Forces and potentials from energy bounds for ¹A₁, ³A₁ and ³B₂ in LiH₂³⁺ (isosceles triangle with apex angle 45°, R = 1.25 bohr)

Two electrons move in the continuum around fixed nuclei: H(1) and H(2) are each a distance R from Li, at an angle of 45°, where R = 1.25. In atomic units Ĥ = h₁ + h₂ + 1/r₁₂, with h = −∇²/2 − 1/r_H(1) − 3/r_Li − 1/r_H(2). Energies omit the nuclear repulsion, 1/0.957 + 2·3/1.25 ≈ 5.845. The point group is C2v, with H(1) at (0, 0.48, −0.69), Li at (0, 0, 0.46) and H(2) at (0, −0.48, −0.69). In each of the sectors ¹A₁ (totally symmetric), ³A₁ and ³B₂ (transforming like y), the levels are E₀ ≤ E₁ ≤ …, with each multiplet counted once. What does an enclosure of E₀ prove about the exact state?

Bounds are rounded outwards (lower ones and ρ down, upper ones up), and the factor 2λ + 2c − s is rounded up. Relative widths come from the printed numbers.

Certified lower bounds on the levels of h include −6.147 (1a₁), −3.395 (2a₁), −2.568 (1b₂), −2.048 (3a₁), −1.516 (4a₁), −1.498 (2b₂) and −1.211 (3b₂). Their sums bound the levels of Ĥ, as the repulsion is positive. Bazley's projection, 1/r₁₂ ≥ (Q r₁₂ Q)⁻¹ with Q spanned by the pairs of 39 orbitals, restores part of it:

sector | some low configurations without repulsion | Bazley's E₀ ≥ | Bazley's E₁ ≥
¹A₁ | (1a₁)² −12.294, 1a₁ 2a₁ −9.542, 1a₁ 3a₁ −8.195 | −10.735 | −8.598
³A₁ | 1a₁ 2a₁ −9.542, 1a₁ 3a₁ −8.195, 1a₁ 4a₁ −7.663 | −8.786 | −7.580
³B₂ | 1a₁ 1b₂ −8.715, 1a₁ 2b₂ −7.645, 1a₁ 3b₂ −7.358 | −7.985 | −7.120

A normalized ψ of K correlated Gaussians has λ = ⟨Ĥ⟩ and r = (Ĥ − λ)ψ. Even with half its kinetic energy, h is certified to stay above −11.1. So with T the electrons' kinetic energy and any s > 0, Ĥ + c ≥ (T + s)/2 for c = 22.2 + s/2. Given ρ ≤ E₁ and μ ≥ ⟨r|(Ĥ + c)⁻¹|r⟩, the weighted Temple inequality bounds λ − E₀ by ε = μ(ρ + c)/(ρ − λ). Where Bazley's bound on E₀ is closer, ε is the distance to that. The part χ of ψ orthogonal to the exact state lies above ρ and has ⟨χ|Ĥ − E₀|χ⟩ ≤ ε, so ‖χ‖² ≤ b = ε/(ρ − λ) and ⟨χ|T|χ⟩ ≤ τ = 2ε + (2λ + 2c − s)b. By hydrogen's inequality ⟨χ|1/r|χ⟩ ≤ ‖χ‖‖∇χ‖, its 1/r₁₂ is at most √(bτ), and its Σ1/r over both electrons twice that. For an operator A ≥ 0, √⟨A⟩ obeys the triangle inequality, so the exact mean lies between the two values (√⟨ψ|A|ψ⟩ ± √⟨χ|A|χ⟩)², once the larger is divided by 1 − b. Each step is rounded outwards, with μ covering the rounding of λ, and each ± has one more unit in its last digit for the rounding of the root before it.

¹A₁ has ρ = −8.598, s = 5 and c = 24.7. Some smaller bases give:

K | λ | μ | ε | b | τ | √(T in ψ) ± √τ | exact T
32 | −10.61178 | 0.000841 | 0.00673 | 0.00335 | 0.0912 | 2.665 ± 0.303 | [5.5, 8.9]
64 | −10.612102 | 7.08×10⁻⁵ | 0.000567 | 0.000282 | 0.00768 | 2.6650 ± 0.0878 | [6.64, 7.59]
128 | −10.6121261 | 6.23×10⁻⁶ | 0.0000499 | 2.48×10⁻⁵ | 0.000675 | 2.6650 ± 0.0261 | [6.96, 7.25]

At K = 256 (45 s), λ = −10.61212814 and μ = 9.89×10⁻⁷. Rounding up, ε = 0.00000791, b = 0.00000791/2.01412814 = 3.93×10⁻⁶, τ = 2·0.00000791 + 23.18·3.93×10⁻⁶ = 0.000107 and √(bτ) = 2.06×10⁻⁵.

A | mean in ψ | its root ± √(bound in χ) | exact mean | relative width
T | 7.10210 | 2.6650 ± 0.0105 | [7.04, 7.16] | 1.7%
1/r₁₂ | 1.519282 | 1.23259 ± 0.00455 | [1.508, 1.531] | 1.5%
Σ1/r_H(1) | 1.773417 | 1.33170 ± 0.00643 | [1.756, 1.791] | 2.0%
Σ1/r_Li | 5.228893 | 2.28668 ± 0.00643 | [5.199, 5.259] | 1.1%

³A₁ has ρ = −7.58, s = 5 and c = 24.7. Some smaller bases give:

K | λ | μ | ε | b | τ | √(T in ψ) ± √τ | exact T
32 | −8.7713 | 0.00156 | 0.0147 | 0.0124 | 0.363 | 2.553 ± 0.604 | [3.7, 10.1]
64 | −8.77201 | 0.000153 | 0.00220 | 0.00185 | 0.0541 | 2.553 ± 0.234 | [5.3, 7.8]
128 | −8.772065 | 1.74×10⁻⁵ | 0.000250 | 0.000210 | 0.00615 | 2.5526 ± 0.0786 | [6.12, 6.93]

At K = 256 (43 s), λ = −8.7720711 and μ = 2.44×10⁻⁶. Rounding up, ε = 0.0000351, b = 0.0000351/1.1920711 = 2.95×10⁻⁵, τ = 2·0.0000351 + 26.86·2.95×10⁻⁵ = 0.000863 and √(bτ) = 0.000160.

A | mean in ψ | its root ± √(bound in χ) | exact mean | relative width
T | 6.51590 | 2.5526 ± 0.0295 | [6.36, 6.67] | 4.8%
1/r₁₂ | 0.73880 | 0.8595 ± 0.0128 | [0.716, 0.761] | 6.1%
Σ1/r_H(1) | 2.18096 | 1.4768 ± 0.0180 | [2.12, 2.24] | 5.5%
Σ1/r_Li | 3.88828 | 1.9719 ± 0.0180 | [3.81, 3.96] | 3.9%

³B₂ has ρ = −7.12, s = 5 and c = 24.7. Some smaller bases give:

K | λ | μ | ε | b | τ | √(T in ψ) ± √τ | exact T
32 | −7.9714 | 0.00183 | 0.0136 | 0.0160 | 0.483 | 2.404 ± 0.696 | [2.9, 9.8]
64 | −7.97212 | 0.000231 | 0.00477 | 0.00560 | 0.169 | 2.404 ± 0.413 | [3.9, 8.0]
128 | −7.972210 | 3.58×10⁻⁵ | 0.000739 | 0.000868 | 0.0262 | 2.404 ± 0.163 | [5.0, 6.6]

At K = 256 (38 s), λ = −7.972221 and μ = 9.83×10⁻⁶. Rounding up, ε = 0.000203, b = 0.000203/0.852221 = 0.000239, τ = 2·0.000203 + 28.46·0.000239 = 0.00721 and √(bτ) = 0.00132.

A | mean in ψ | its root ± √(bound in χ) | exact mean | relative width
T | 5.78061 | 2.4043 ± 0.0851 | [5.37, 6.20] | 14%
1/r₁₂ | 0.69875 | 0.8359 ± 0.0365 | [0.63, 0.77] | 20%
Σ1/r_H(1) | 1.71363 | 1.3091 ± 0.0515 | [1.58, 1.86] | 16%
Σ1/r_Li | 3.67478 | 1.9170 ± 0.0515 | [3.48, 3.88] | 11%

The total energy E is E₀ ∈ [λ − ε, λ] plus the centres' own [5.8452, 5.8453]. The virial theorem gives the force on a uniform stretch, −R dE/dR = E + ⟨T⟩:

state | E | E + ⟨T⟩ | dE/dR | the frame tends to
¹A₁ | [−4.7670, −4.7668] | [2.2730, 2.3932] | [−1.915, −1.818] | expand
³A₁ | [−2.9270, −2.9267] | [3.4330, 3.7433] | [−3.00, −2.74] | expand
³B₂ | [−2.1273, −2.1269] | [3.2427, 4.0731] | [−3.26, −2.59] | expand

The exact means are ordered (with overlapping ones in braces) as follows.
T: ³B₂ < ³A₁ < ¹A₁
1/r₁₂: {³B₂, ³A₁} < ¹A₁
Σ1/r_H(1): {³B₂, ¹A₁} < ³A₁
Σ1/r_Li: {³B₂, ³A₁} < ¹A₁